Stretching zero-point energy of dibromo(dimethyl)silane

Consider the 6 bonds to hydrogen of dibromo(dimethyl)silane (SMILES C[Si](C)(Br)Br), leaving out all other motion: 1, 2, 3 and 4 are C–H (1.102 Å, a = 1.93 Å⁻¹); 5 and 6 are C–H (1.100 Å, a = 1.92 Å⁻¹). With Δrᵢ a bond's extension and aᵢ its Morse parameter, let xᵢ = aᵢΔrᵢ ∈ ℝ, pᵢ = −i∂/∂xᵢ and yᵢ = 1 − exp(−xᵢ). Wilson's kinetic matrix and B3LYP/def2-SVP force constants, rounded and without couplings under 0.4%, give symmetric matrices g and f. In cm⁻¹, H = p·gp + y·fy, with

p·gp = 67.5(p₁² + p₂² + p₃² + p₄²) + 66.8(p₅² + p₆²) − 3.4(p₁p₂ + p₃p₄) − 3.3(p₁p₅ + p₂p₅ + p₃p₆ + p₄p₆),
y·fy = 35800(y₁² + y₂² + y₃² + y₄²) + 36700(y₅² + y₆²).

Bound its lowest eigenvalue E. All claims are about this model, not about experiment.

Bounds, including any figure marked "at least", are rounded outwards (lower ones down, upper ones up); within lower bounds, ε and d·η/2 are rounded up, and the bonds' energies down. The percentages below come from the printed numbers.

Uncoupled, each bond would be a Morse oscillator with energy √(gᵢᵢfᵢᵢ) − gᵢᵢ/4, in all 4·1537.635 + 2·1549.046 = 9248.632. Since |2gᵢⱼpᵢpⱼ| ≤ ε(gᵢᵢpᵢ² + gⱼⱼpⱼ²) for ε = |gᵢⱼ|/√(gᵢᵢgⱼⱼ), and likewise for f, paying for the cross terms leaves the shares (0.949, 0.949, 0.949, 0.949, 0.95, 0.95) of the gᵢᵢ and (1, 1, 1, 1, 1, 1) of the fᵢᵢ. So E ≥ 4·1498.33 + 2·1510.23 = 9013.78, and with one quantum in bond 1 the next level is at least 11914.37.

Completing a square with any vector field F(x) gives p·gp ≥ div F − F·g⁻¹F. Take F = N(y − η) for a matrix N with diagonal d, so that div F = Σdᵢ(1 − yᵢ), and put η = f⁻¹d/2. What remains is a quadratic form, and

E ≥ tr N − d·η/2 whenever f − Nᵀg⁻¹N ⪰ 0.

For N = diag(1515.2, 1515.2, 1515.2, 1515.2, 1526.9, 1526.9) that matrix has the pivots 1740, 1300, 1740, 1300, 8.23, 8.23, and E ≥ 9114.6 − 95.90. The choice N = √(gf) makes the matrix vanish. Its trace is half the sum of the harmonic frequencies 3037.3, 3037.3, 3147.9, 3147.9, 3162.8, 3162.8, which before their rounding is at least 9348.076. It has d = (1554.27, 1554.27, 1554.27, 1554.27, 1565.51, 1565.51) and η = (0.0217, 0.0217, 0.0217, 0.0217, 0.0213, 0.0213), whose unrounded values give d·η/2 ≤ 100.869.

From above, take the product of exp(−bᵢ(1 − mᵢ)xᵢ + bᵢyᵢ), with b = (23.03, 23.03, 23.03, 23.03, 23.44, 23.44) and means ⟨y⟩ = m = (0.0217, 0.0217, 0.0217, 0.0217, 0.0213, 0.0213). Its energy is 4574.02 (kinetic) + 4573.87 (variances) + 100.73 (m·fm). Ritz's method multiplies it by polynomials in y. Each distance below is to the best opposite bound, 9247.218208 or 9247.218210, relative to the anharmonic correction 100.869.

method | bound | distance | time
N diagonal | ≥ 9018.70 | 227% | 20 ms
N on bonds that meet (18 entries) | ≥ 9247.207 | 0.011% | 20 ms
N full (36 entries) | ≥ 9247.207 | 0.011% | 7 ms
degree 0 (1 function) | ≤ 9248.7 | 1.5% | 30 ms
degree 2 (28 functions) | ≤ 9247.240 | 0.022% | 30 ms
degree 4 (210 functions) | ≤ 9247.218244 | 3.6×10⁻⁵% | 50 ms
degree 6 (924 functions) | ≤ 9247.218210 | 2.0×10⁻⁶% | 50 ms

Temple's inequality, with the variance 0.002057 at degree 6 and the next level's bound 11914.37, gives E ≥ 9247.218208. That beats the full N. So 9247.218208 ≤ E ≤ 9247.218210 for dibromo(dimethyl)silane, and the uncoupled value is too high by at least 1.4.

Forcing some entries of N to zero, and maximizing its trace again, shows what the 5 kinds of pair with the largest |NᵢⱼNⱼᵢ| are worth; the loss is the fall in the lower bound. Couplings are relative to the geometric mean of the diagonal, and the correlation of the y's is the Ritz state's.

pairs | bonds | in g | in f | correlation | loss
(1,2) (3,4) | C–H, C–H | −0.025 | 0 | −0.013 | 77
(1,5) (2,5) (3,6) (4,6) | C–H, C–H | −0.025 | 0 | −0.012 | 110
(1,3) (2,4) | C–H, C–H | 0 | 0 | 0.000 | <0.3
(1,4) (2,3) | C–H, C–H | 0 | 0 | 0.000 | <0.3
(1,6) (2,6) (3,5) (4,5) | C–H, C–H | 0 | 0 | 0.000 | <0.3

For other masses, recalculate the full N, and the Ritz value at degree 6 with b and m adapted to the new g. A deuteron on bond 1 makes g₁₁ = 36.37 and 8841.275 ≤ E ≤ 8841.287. A deuteron on bond 5 makes g₅₅ = 35.99 and 8838.167 ≤ E ≤ 8838.179. In this model deuterium therefore prefers bond 5 (C–H), by at least 3.0 cm⁻¹.

Gaps and ratios use the printed bounds unless stated. Intermediate decimals and uncertified values are each rounded from full precision. The final lower bound is from Temple's inequality.